Bose–Hubbard model on the edge-centred triangular lattice at filling 2/3

Each site of the infinite edge-centred triangular lattice (a B site divides each bond of a triangular lattice of A sites) holds any number of bosons, n = b†b. An A site (1/4 of all) has 6 neighbours, and a B site has 2 neighbours.
H = −Σ_⟨ij⟩ K_ij + Σ u_i, with K_ij = b_i†b_j + h.c. and u = 15n(n − 1).
Bound e, the lowest energy per site at mean density ⟨n⟩ = 2/3.

Bounds and percentage ranges are rounded outwards (lower ends down, upper ends up). Gaps and other percentages come from the printed numbers.

Anderson's bound writes H as a sum of overlapping cluster Hamiltonians h, each at least its lowest level. A chemical potential handles the density: replacing u by v = u − 1.7n shifts e by −17/15. Each h conserves N = Σ n, so small N can be diagonalized (levels at or near the minimum are rounded down, to certified floors). For the tail of large N, h is bounded by a sum of one-site floors, since ±K_ij ≤ n_i + n_j.
A bond, from A to B, has h = −K₁₂ + (1/6)v₁ + ½v₂. On |0, 2⟩, |1, 1⟩, |2, 0⟩ it is [13.3, −√2, 0; −√2, −17/15, −√2; 0, −√2, 133/30]. For N = 0…2 the lowest levels are 0, −1.6061, −1.599. For whole n the floor is 2.5n² − (227/60)n ≥ 5n − 227/30 on A and 7.5n² − 9.35n ≥ 5n − 6.85 on B, so h ≥ 5N − 173/12, which is at least 0.5833 from N = 3 on. So e ≥ 17/15 + 3/2 × (−1.6061) ≥ −1.276.

For the star of bonds around an A site, let h be u − 0.43n at the centre, plus the mean of 3u − 1.29n − 6K over its 6 neighbours. For N = 0…7 the lowest levels are 0, −2.774, −3.954, −4.667, −5.0229, −5.0232, −4.566, −2.91. For whole n the floor is 15n² − 21.43n ≥ 12n − 18.43 on the centre and 7.5n² − 8.715n ≥ 12n − 13.215 on each of 6 tips, so h ≥ 12N − 97.72, which is at least −1.72 from N = 8 on. The stars add up to H with u replaced by u − 0.43n, so e ≥ 43/150 + 1/4 × (−5.0232) ≥ −0.970.

Trial states bound e from above. The best Gutzwiller product of one-site states that was found has probabilities P(0), P(1), … ≈ 0.384, 0.604, 0.012, <0.001, … with |⟨b⟩| = 0.60 on A, and 0.322, 0.676, 0.002, <0.001, … with |⟨b⟩| = 0.52 on B. From its unrounded amplitudes, on-site energy 0.13615 and hopping −0.93907 give e ≤ −0.802. Products of clusters of 2 and 1 sites, holding 1/6 of the bonds, give −0.816. Those of 4 sites, holding 1/2 of the bonds, give −0.845.

In the table, a cluster's bonds first have equal weights within a class, each with its share of its ends. Then each u, n and bond gets its own weight. The chemical potential is optimized for every entry. Sectors up to the listed N (lower for a row's smaller clusters) are certified one by one, on symmetric states, which hold the lowest level by Perron–Frobenius. A double star is a bond and every bond that touches it. Gaps from the reweighted bounds to −0.845 are relative to T = 0.988, the size of the hopping energy in the cluster product.
clusters | sites | N ≤ | states in the largest sector | e ≥ (equal) | e ≥ (reweighted) | gap | seconds
bonds | 2 | 24 | 25 | −1.274 | −1.274 | 43% | 0.06
hexagons | 6 | 9 | 370 | −1.066 | −1.066 | 22% | 0.2
stars | 7, 3 | 10 | 125 | −1.031 | −0.970 | 13% | 0.1
double stars | 8 | 12 | 2334 | −0.979 | −0.963 | 12% | 0.7

Once averaged over the lattice's symmetries, a state has the same ⟨n⟩, ⟨u⟩ and ⟨K⟩ throughout each class, and reweighting exploits that. The optimum of the equally weighted double stars has these uncertified averages:
part | averages | its best share of the class's u or K
α: 1 B site of degree 2 | ⟨n⟩ = 0.67, ⟨u⟩ = 0.06 | 0.24
β: 1 A site of degree 6 | ⟨n⟩ = 0.63, ⟨u⟩ = 0.42 | 0.95
γ: 5 B sites of degree 1 | ⟨n⟩ = 0.69, ⟨u⟩ = 0.08 | 0.76
δ: 1 A site of degree 1 | ⟨n⟩ = 0.56, ⟨u⟩ = 0.34 | 0.05
1 bond α–β | ⟨K⟩ = 0.64 | 0.20
5 bonds β–γ | ⟨K⟩ = 0.75 | 0.75
1 bond α–δ | ⟨K⟩ = 0.89 | 0.05
After reweighting, ⟨u⟩ = 0.07 on B sites, ⟨u⟩ = 0.42 on A sites and ⟨K⟩ = 0.75 on bonds. Leaving the weights of n, of u or of the bonds unoptimized gives −0.963, −0.967 or −0.978. With all weights free, also making equivalent sites agree on every P(n) up to n = 4 adds nothing visible. At the reweighted optimum (−0.963) the 8-site cluster has N = 5 and 6 with weights 0.67 and 0.33. Thus −0.963 ≤ e ≤ −0.845, and the Gutzwiller bound is too high by 4.3% to 17% of T.

With the hopping scaled by s, using reweighted double stars:
s | e ≥ | Gutzwiller e ≤ | its largest |⟨b⟩|
1/4 | −0.210 | −0.177 | 0.52
1/2 | −0.441 | −0.369 | 0.55
3/4 | −0.692 | −0.577 | 0.57
5/4 | −1.253 | −1.047 | 0.63
3/2 | −1.563 | −1.311 | 0.66
2 | −2.237 | −1.900 | 0.71
As e is concave in s, the true hopping energy at s = 1 is at least (−2.237 + 0.845)/1 = −1.392 and at most (−0.845 + 0.21)/0.75 < −0.846.